Stark shift of carbonyl chloride fluoride at 30 kV/cm

Treat carbonyl chloride fluoride (SMILES O=C(F)Cl) as a rigid rotor with principal axes a, b and c, ignoring nuclear spin. Its calculated dipole (B3LYP/def2-TZVPPD) is 1.07 D along the a axis and 0.74 D along the b axis. With no angular momentum about the field, a state is a function of the field's direction n = (x, y, z) in the frame (a, b, c). In GHz, with its rounded rotational constants, a coupling of 0.5034 per D·kV/cm and L = −i n×∇ on the unit sphere,

H = 11.8 L_x² + 5.22 L_y² + 3.62 L_z² − 16.2x − 11.2y.

Bound its lowest eigenvalue E, and how well 30 kV/cm orients the dipole. All claims are about this model, not about experiment.

Bounds, including derived ones and any figure marked "at least", are rounded outwards (lower ones down, upper ones up), and the field term's minimum is rounded down. Gaps and percentages come from the printed bounds.

The field term alone gives E ≥ −19.6947. To use the kinetic energy, take Barta's bound E ≥ min Hψ/ψ with ψ = exp(k·n). The linear part of this local energy is (8.84k_x − 16.2)x + (15.42k_y − 11.2)y, when k_z = 0, and the rest is −11.8(n×k)_x² − 5.22(n×k)_y² − 3.62(n×k)_z². Cancelling the linear part, with k ≈ (1.83, 0.726, 0), proves E ≥ −23.8, worse than before. The better choice k = (0.9, 0.45, 0) has

Hψ/ψ ≈ −8.244x − 4.261y − 0.733x² + 2.932xy − 2.932y² − 6.618z².

Add 6.62(x² + y² + z² − 1), which is zero, and complete the squares:

5.887(x + 0.249y − 0.7002)² + 3.323(y − 0.3322)² + 0.0023z² − 9.873.

Done in exact fractions, this gives E ≥ −9.88.

From above, k = (1.2, 0.56, 0) has |⟨n⟩| = coth 2|k| − 1/(2|k|) = 0.632488, with |k| = 1.32424, and energy (0.632488/1.32424)(4.42·1.2² + 7.71·0.56² − 16.2·1.2 − 11.2·0.56). Hence E ≤ −8.085.

For a convergent ladder, keep the spherical harmonics up to J, and within the rest replace the field term by its minimum, about −19.6947. That lowers H and leaves only shell J + 1 coupled; higher shells lie above 3.62(J + 2)(J + 3) − 19.6947. At J = 0 the coupled levels solve E = −16.2²/[3(−10.85 − E)] − 11.2²/[3(−4.27 − E)], the rest of shell 1 lies at −2.67, and the bound is the least of all these.

J | lower | Ritz (upper) | gap/|E| | time
0 | −18 | 0 | 221% | 5 ms
1 | −9.2 | −7.2 | 25% | 8 ms
2 | −8.175 | −8.121 | 0.66% | 7 ms
3 | −8.15889 | −8.15820 | 0.0085% | 7 ms
4 | −8.1587573 | −8.1587530 | 5.3×10⁻⁵% | 7 ms
5 | −8.1587567 | −8.1587566 | 1.2×10⁻⁶% | 9 ms

So the exponentials miss E by 21% from below and 0.90% from above, and the ladder passes them at J = 1 and J = 2. Second-order perturbation theory, −(16.2²/8.84 + 11.2²/15.42)/3 = −12.61, is too low by at least 4.4. Harmonic libration about the field, with quanta 11.94 and 17.01, gives half their sum less 19.6947, or −5.22, too high by at least 2.9. Taken alone, the dipole along a gives [−6.6042, −6.6041] and the dipole along b gives [−2.4468, −2.4467]; their sum is too low by at least 0.89.

E is concave in the field, and its slope against the relative field is −√(16.2² + 11.2²)⟨cos⟩, for the angle between dipole and field. At 29.7 and 30.3 kV/cm it is at least −8.03564 and −8.28226, against at most −8.15875 midway. So (−8.03564 + 8.15875)/0.01 ≤ √(16.2² + 11.2²)⟨cos⟩ ≤ (−8.15875 + 8.28226)/0.01, and for carbonyl chloride fluoride ⟨cos⟩ lies in [0.6250, 0.6272]. The last Ritz state has ⟨n⟩ = (0.575, 0.27, 0), uncertified, for a dipole along (0.823, 0.569, 0). The next eigenvalue of this H, 8.84 above E without a field, lies in [8.026961, 8.026963] by the last row's matrices, which is 16.1857 to 16.1858 above it.

Gaps and ratios use the printed bounds unless stated. Intermediate decimals and uncertified values are each rounded from full precision. The comparisons with E use the table's best bounds, which are tighter than the worked exponentials'.